Quantum free energy of a triple well at T = 1/3

With ħ and Boltzmann's constant 1, H = p²/2 + V on the whole line, and V = x⁶ − 4x⁴ + 5x². Bound F = −T ln Z, where Z = tr e^(−H/T).

Bounds are rounded outwards (lower ones down, upper ones up), and the gaps between them come from the printed numbers, unless stated otherwise.

Take a Gaussian state centred at 0 with variances 3/11 in x and 12/13 in p. By Wick, ⟨x⁶⟩ ≈ 0.30428, ⟨x⁴⟩ ≈ 0.22314 and ⟨x²⟩ ≈ 0.272727, so ⟨H⟩ ≈ 0.46154 + 0.30428 − 0.89256 + 1.36364 ≈ 1.2369. The variances' product is (n + ½)² = 36/143, and that Bose occupation n gives the entropy S = (n + 1)ln(n + 1) − n ln n ≈ 0.0128. Any state has ⟨H⟩ − TS ≥ F (Gibbs–Bogoliubov), so F ≤ 1.2327.

Oscillator states |n⟩ of frequency 2 have ⟨H⟩ = (5/16)n³ − (33/32)n² + (21/8)n + 79/64, whose lowest values are 1.234, 3.141, 4.859, 8.266, 15.234. By Peierls's inequality their Boltzmann factors sum to at most Z, so all those with n ≤ 39 together give F ≤ 1.2333.

From below, V = x² + P with P = (x²)(x² − 2)² ≥ 0. Dropping P lowers every level, and leaves a harmonic well with floor 0 and ω² = 2. The floor plus T ln(2 sinh(ω/2T)), about 0.70228, gives F ≥ 0.7022.

Golden–Thompson, tr e^(A+B) ≤ tr e^A e^B, puts F above its classical value: Z ≤ √(T/2π) ∫e^(−V/T). The first factor is 0.23033, and interval arithmetic puts the integral at most 0.4851, so F ≥ 0.7305. Keeping ω²x²/2 with the kinetic energy, for ω = 3/2, Mehler's kernel gives Z ≤ √(ω/(2π sinh(ω/T))) ∫exp((κx² − V)/T) with κ = ω²/2 − Tω tanh(ω/2T) ≈ 0.6360. The first factor is 0.07283, and with κ unrounded the integral is at most 0.6042, so F ≥ 1.0411.

Jensen's inequality for paths about their centroid (Feynman–Hibbs) smears V with variance 1/(12T) = 1/4 into x⁶ − (1/4)x⁴ + (29/16)x² + 47/64. The same formula then bounds Z from below, with an integral of at least 0.08315, so F ≤ 1.3185. Binding paths to their centroid with frequency ω = 11/6 (Feynman–Kleinert) cuts the variance to v = (T/ω²)(u coth u − 1) ≈ 0.1758, where u = ω/2T, and adds T ln(sinh u/u) − ω²v/2 ≈ 0.0516. The potential is then about x⁶ − 1.363x⁴ + 2.172x² + 0.6412. Unrounded, it gives an integral of at least 0.10784, so F ≤ 1.2318.

Another split, picked for its gap in a larger basis, is V = (35/16)x² − 81/32 + P with P = (x² + 1/2)(x² − 9/4)². Now keep P, and let Π project on the harmonic well's lowest states. The levels of ΠHΠ bound F from above. Replacing P by the smaller PΠ(ΠPΠ)⁻¹ΠP (Bazley–Fox) bounds it from below, and changes only finitely many harmonic levels, so the rest sum exactly. Gaps are relative to the estimated mean energy above V's minimum, Δ ≈ 1.23.
states | F ≥ | F ≤ | gap/Δ | time
2 | 1.206 | 1.237 | 2.5% | <0.01 s
4 | 1.210 | 1.233 | 1.9% | <0.01 s
6 | 1.214 | 1.232 | 1.5% | <0.01 s
8 | 1.2148 | 1.2212 | 0.52% | <0.01 s
12 | 1.21773 | 1.21845 | 0.059% | <0.01 s
16 | 1.21780 | 1.21797 | 0.014% | <0.01 s
24 | 1.217869 | 1.217881 | 0.00098% | <0.01 s
32 | 1.2178724 | 1.2178753 | 0.00024% | <0.01 s
With 12 states the first levels lie in [1.2192, 1.2200], [3.016, 3.024], [4.50, 4.56], [6.74, 6.83], [9.50, 9.80]. With the first split, 12 states would leave an unrounded gap of 0.35% of Δ.

These are the bounds on F over a range of temperatures, with each simple method's parameters chosen anew.
T | harmonic: F ≥ | classical: F ≥ | Mehler: F ≥ | 32 states | Gaussian: F ≤ | Peierls: F ≤ | Hibbs: F ≤ | Kleinert: F ≤
4/3 | 0.140 | 0.640 | 0.721 | [0.808, 0.809] | 0.895 | 0.874 | 0.827 | 0.823
2/3 | 0.621 | 0.908 | 1.066 | [1.171, 1.172] | 1.196 | 1.195 | 1.202 | 1.187
1/3 | 0.702 | 0.730 | 1.041 | [1.217, 1.218] | 1.233 | 1.234 | 1.319 | 1.232
1/6 | 0.707 | 0.486 | 0.941 | [1.219, 1.220] | 1.235 | 1.234 | 1.856 | 1.234
1/12 | 0.707 | 0.302 | 0.852 | [1.219, 1.220] | 1.235 | 1.234 | 8.372 | 1.234